Exact dimer ground states of a spin-½ chain with two dimers per cell

Each cell n ∈ ℤ has spins aₙ, bₙ, cₙ and dₙ of length ½ (ħ = 1), in that order. With Tₙ = aₙ + bₙ and Uₙ = cₙ + dₙ,

H = D + λV, D = Σₙ [0.5 Tₙ² + 0.5 Uₙ²], V = Σₙ [dₙ·Uₙ₊₁ + aₙ₊₁·Uₙ − bₙ₊₁·Uₙ].

Singlets on these dimers have energy 0. Bracket the range −λ₋ ≤ λ ≤ λ₊ in which no state is lower.

Bounds are rounded outwards (lower ones down, upper ones up), but values after ≈ are rounded to the nearest. Percentages come from the printed bounds.

If C is a spin, or a sum of spins, outside a dimer of total spin T, and has length at most ℓ, then −r T²/2 ≤ C·T ≤ ℓ T²/2, with r = 1 for ℓ = ½ and ℓ + 1 otherwise, the triplet being the worst case. H ≥ 0 as long as each dimer's term in D pays for its terms in λV.

For λ > 0, the terms of V, grouped by dimer, obey (dₙ₋₁ + aₙ₊₁)·Uₙ − bₙ₊₁·Uₙ ≥ −(2 + 1/2) Uₙ²/2, so λ₊ ≥ 2/5. H is also the sum of the translates of

0.5 T₂² + 0.23 U₁² + 0.27 U₂² + λ[d₁·U₂ + a₂·U₁ − b₂·U₁],

which on c₁…d₂ first turns negative at |λ| = 0.5799 for total spin 0, 0.5795 for 1 and 1.1990 for 2 (and no sooner for any other), so λ₊ ≥ 0.579.

Any state with ⟨λV⟩ < 0 wins once |λ| > ⟨D⟩/|⟨V⟩|. Trial states that gained little or nothing are left out. As a product state that repeats every two cells, couple c₁ + b₂ (spin 1) with a₂ to total spin ½, pointing down, so that, for example, ⟨c₁·a₂⟩ = −1/2, ⟨cᶻ₁⟩ = −1/3 and ⟨aᶻ₂⟩ = 1/6; likewise c₂ + b₃ with a₃, pointing up; point d₂ up and d₁ down. Per cell this has ⟨D⟩ = 7/6 and ⟨V⟩ = −17/12, so λ₊ ≤ 14/17 ≈ 0.8235. The best state of a finite run, with singlets elsewhere, gives λ₊ ≤ 0.7127 on c₁…b₃ (total spin 1) and 0.6667 on c₁…b₄ (1). Matrix-product states of bond dimension χ give λ₊ ≤ 1.1523/1.7386 ≤ 0.6628 (χ = 4), 0.9691/1.5840 ≤ 0.6119 (χ = 8) and 0.8922/1.4646 ≤ 0.6092 (χ = 16). Sharing each term among its copies in a cluster, equally or optimally, gives these lower bounds on λ₊:

best cluster tried of each length | equal shares | optimized | short of 0.6092 by | time
c₁…d₂ | 0.576 | 0.579 | 5.0% | 0.04 s
d₁…b₃ | 0.523 | 0.582 | 4.5% | 0.04 s
c₁…b₃ | 0.528 | 0.595 | 2.3% | 0.06 s
b₁…b₃ | 0.528 | 0.595 | 2.3% | 0.08 s
c₁…d₃ | 0.515 | 0.597 | 2.0% | 0.2 s
d₁…b₄ | 0.544 | 0.599 | 1.7% | 0.8 s
c₁…b₄ | 0.556 | 0.6029 | 1.0% | 4 s

So 0.6029 ≤ λ₊ ≤ 0.6092. The lower bound comes from the row c₁…b₄, and the upper from the state with χ = 16, by separate certificates that are not printed.

For λ < 0, the terms of −V, grouped by dimer, obey bₙ₊₁·Uₙ − (dₙ₋₁ + aₙ₊₁)·Uₙ ≥ −(1 + 1) Uₙ²/2, so λ₋ ≥ 1/2. H is also the sum of the translates of

0.5 T₂² + (1/3) U₁² + (1/6) U₂² + λ[d₁·U₂ + a₂·U₁ − b₂·U₁],

which on c₁…d₂ first turns negative at |λ| = 1.5456 for total spin 0, 0.7428 for 1, 0.7398 for 2 and 4.0000 for 3, so λ₋ ≥ 0.739.

As a product state that repeats every cell, couple c₁ + a₂ (spin 1) with b₂ to total spin ½, pointing up, so that, for example, ⟨c₁·b₂⟩ = −1/2, ⟨cᶻ₁⟩ = 1/3 and ⟨bᶻ₂⟩ = −1/6; point d₁ up. Per cell this has ⟨D⟩ = 7/6 and ⟨V⟩ = 17/12, so λ₋ ≤ 14/17 ≈ 0.8235. Finite runs give λ₋ ≤ 0.8064 on c₁…b₃ (total spin 1) and 0.7816 on c₁…b₄ (1). Matrix-product states give λ₋ ≤ 1.2899/1.7016 ≤ 0.7581 (χ = 4) and 1.2591/1.6659 ≤ 0.7559 (χ = 8). Clusters give these lower bounds on λ₋:

best cluster tried of each length | equal shares | optimized | short of 0.7559 by | time
c₁…d₂ | 0.612 | 0.739 | 2.2% | 0.04 s
d₁…b₃ | 0.653 | 0.741 | 2.0% | 0.05 s
c₁…b₃ | 0.656 | 0.7485 | 0.98% | 0.08 s
b₁…b₃ | 0.656 | 0.7485 | 0.98% | 0.1 s
c₁…d₃ | 0.590 | 0.7497 | 0.82% | 0.3 s
d₁…b₄ | 0.685 | 0.7500 | 0.78% | 1 s
c₁…b₄ | 0.693 | 0.7525 | 0.45% | 5 s

So 0.7525 ≤ λ₋ ≤ 0.7559. The lower bound comes from the row c₁…b₄, and the upper from the state with χ = 8, by separate certificates that are not printed.